A particle in a polyiamond of 40 triangles

·· ·· ·· ·· ▲A ▼B ▲C ·· ▲D ·· ▲E ·· ··
·· ·· ·· ▲F ▼G ▲H ▼I ▲J ▼K ▲L ▼M ▲N ▼O
▲P ▼Q ▲R ▼S ▲T ▼U ▲V ▼W ▲X ▼Y ▲Z ▼a ··
·· ▲b ▼c ▲d ▼e ▲f ▼g ▲h ▼i ▲j ·· ·· ··
·· ·· ·· ▼k ·· ▼l ·· ▼m ▲n ·· ·· ·· ··

These equilateral triangles of side 1 are joined along their common edges. Bound the lowest eigenvalue λ₁ of the continuum −∇² with hard walls. Where is the particle?

Bounds are rounded outwards (lower ones down, upper ones up), and the tabulated levels μ are rounded down. Gaps come from the printed bounds.

The area is 10√3, so Faber–Krahn gives λ₁ ≥ 1.048. Along the three lattice directions, chord lengths ℓ are at most (6, 5, 4) in U and V; (5, 5, 4) in G, H, g and h; (6, 4, 4) in W and X. Each chord costs at least π²/ℓ², |∇ψ|² is 2/3 of the three squared derivatives' sum, and no triangle, listed or not, has a smaller Σ1/ℓ² than the first, so λ₁ ≥ (2π²/3)(1/36 + 1/25 + 1/16) ≥ 0.8571.

Crouzeix–Raviart functions are linear on each triangle and match only at edge midpoints. Their lowest level μ obeys μu = 16u − 4s, where s sums u over the other edges of an edge's two triangles. By Collatz–Wielandt, the largest s/u for any positive u on the 47 inner edges bounds μ from below:

edge | u | s | s/u ≤
AB | 11 | 25 + 13 = 38 | 3.455
AG | 25 | 11 + 30 + 51 = 92 | 3.680
BC | 13 | 11 + 36 = 47 | 3.616
CI | 36 | 13 + 60 + 60 = 133 | 3.695
DK | 26 | 54 + 41 = 95 | 3.654
EM | 13 | 30 + 16 = 46 | 3.539
FG | 30 | 25 + 34 + 51 = 110 | 3.667
FS | 34 | 30 + 38 + 57 = 125 | 3.677
GH | 51 | 25 + 30 + 60 + 73 = 188 | 3.687
HI | 60 | 36 + 51 + 73 + 60 = 220 | 3.667
HU | 73 | 51 + 60 + 75 + 83 = 269 | 3.685
IJ | 60 | 36 + 60 + 54 + 72 = 222 | 3.700
JK | 54 | 26 + 60 + 72 + 41 = 199 | 3.686
JW | 72 | 60 + 54 + 82 + 70 = 266 | 3.695
KL | 41 | 26 + 54 + 30 + 41 = 151 | 3.683
LM | 30 | 13 + 41 + 41 + 16 = 111 | 3.700
LY | 41 | 41 + 30 + 52 + 28 = 151 | 3.683
MN | 16 | 13 + 30 + 7 + 9 = 59 | 3.688
NO | 7 | 16 + 9 = 25 | 3.572
Na | 9 | 16 + 7 + 10 = 33 | 3.667
PQ | 6 | 20 | 3.334
QR | 20 | 6 + 38 + 29 = 73 | 3.650
RS | 38 | 34 + 20 + 29 + 57 = 140 | 3.685
Rc | 29 | 20 + 38 + 17 + 31 = 106 | 3.656
ST | 57 | 34 + 38 + 75 + 63 = 210 | 3.685
TU | 75 | 73 + 57 + 63 + 83 = 276 | 3.680
Te | 63 | 57 + 75 + 46 + 55 = 233 | 3.699
UV | 83 | 73 + 75 + 82 + 77 = 307 | 3.699
VW | 82 | 72 + 83 + 77 + 70 = 302 | 3.683
Vg | 77 | 83 + 82 + 60 + 58 = 283 | 3.676
WX | 70 | 72 + 82 + 52 + 53 = 259 | 3.700
XY | 52 | 41 + 70 + 53 + 28 = 192 | 3.693
Xi | 53 | 70 + 52 + 46 + 27 = 195 | 3.680
YZ | 28 | 41 + 52 + 10 = 103 | 3.679
Za | 10 | 9 + 28 = 37 | 3.700
bc | 17 | 29 + 31 = 60 | 3.530
cd | 31 | 29 + 17 + 46 + 21 = 113 | 3.646
de | 46 | 63 + 31 + 21 + 55 = 170 | 3.696
dk | 21 | 31 + 46 = 77 | 3.667
ef | 55 | 63 + 46 + 60 + 32 = 201 | 3.655
fg | 60 | 77 + 55 + 32 + 58 = 222 | 3.700
fl | 32 | 55 + 60 = 115 | 3.594
gh | 58 | 77 + 60 + 46 + 31 = 214 | 3.690
hi | 46 | 53 + 58 + 31 + 27 = 169 | 3.674
hm | 31 | 58 + 46 + 9 = 113 | 3.646
ij | 27 | 53 + 46 = 99 | 3.667
mn | 9 | 31 | 3.445

So μ ≥ 16 − 4×37/10 = 6/5, from IJ, LM, WX, Za and fg. Liu's bound 1/λ₁ ≤ 1/μ + (0.1893h)² allows for what such functions miss on triangles of side h. With h = 1 it gives λ₁ ≥ 1.150. From above, take a continuous piecewise linear ψ with these values on the lattice with h = 1/2, where dots lie on the wall:

                     ·   ·   ·       ·       ·
                   ·   4   4   ·   ·   ·   ·   ·
                 ·   6   9   7   ·   3   ·   1   ·   ·   ·
               ·   8  13  15  12   9   6   4   2   1   ·
     ·   ·   ·   8  15  19  19  16  11   7   4   1   ·
   ·   0   2   7  13  18  20  18  14   8   4   2   ·
 ·   ·   ·   5  10  14  17  17  14   9   ·   ·   ·
       ·   2   5   8  10  11  10   7   3   ·
     ·   ·   ·   2   ·   4   ·   3   ·   ·   ·
               ·   ·   ·   ·   ·   1   ·
                 ·       ·       ·   ·   ·

With Σψ² = 5630 and Σψψ′ = 15085 over neighbouring pairs, λ₁ ≤ 32(16890 − 15085)/(16890 + 15085) ≤ 1.807. On finer meshes, the same two methods give:

h | edges | μ | lower | upper | gap/upper | time
1/2 | 214 | 1.4717 | 1.452 | 1.794 | 19% | 20 ms
1/4 | 908 | 1.555 | 1.549 | 1.683 | 8.0% | 30 ms
1/8 | 3736 | 1.5899 | 1.588 | 1.643 | 3.3% | 0.1 s
1/16 | 15152 | 1.6045 | 1.604 | 1.627 | 1.4% | 1.2 s (also bounding λ₂ to λ₅)

Given λ₂ ≥ 3.18 from the last mesh, Lehmann–Goerisch with 4305 quartic functions narrows this to 1.61522 ≤ λ₁ ≤ 1.61534.

From the largest down, the probabilities in the best trial state, and in brackets those of the Crouzeix–Raviart eigenvector at h = 1 (both uncertified), are U 11.7% (9.2%), V 11.6% (10.1%), W 9.5% (8.8%), H 8.0% (5.9%), T 7.8% (6.4%), g 6.0% (6.5%), J 6.0% (6.2%), I 4.9% (4.4%), X 4.6% (5.5%), e 4.3% (4.5%), S 3.3% (2.9%), G 3.0% (2.1%) and the other 28 together 19.3% (27.5%).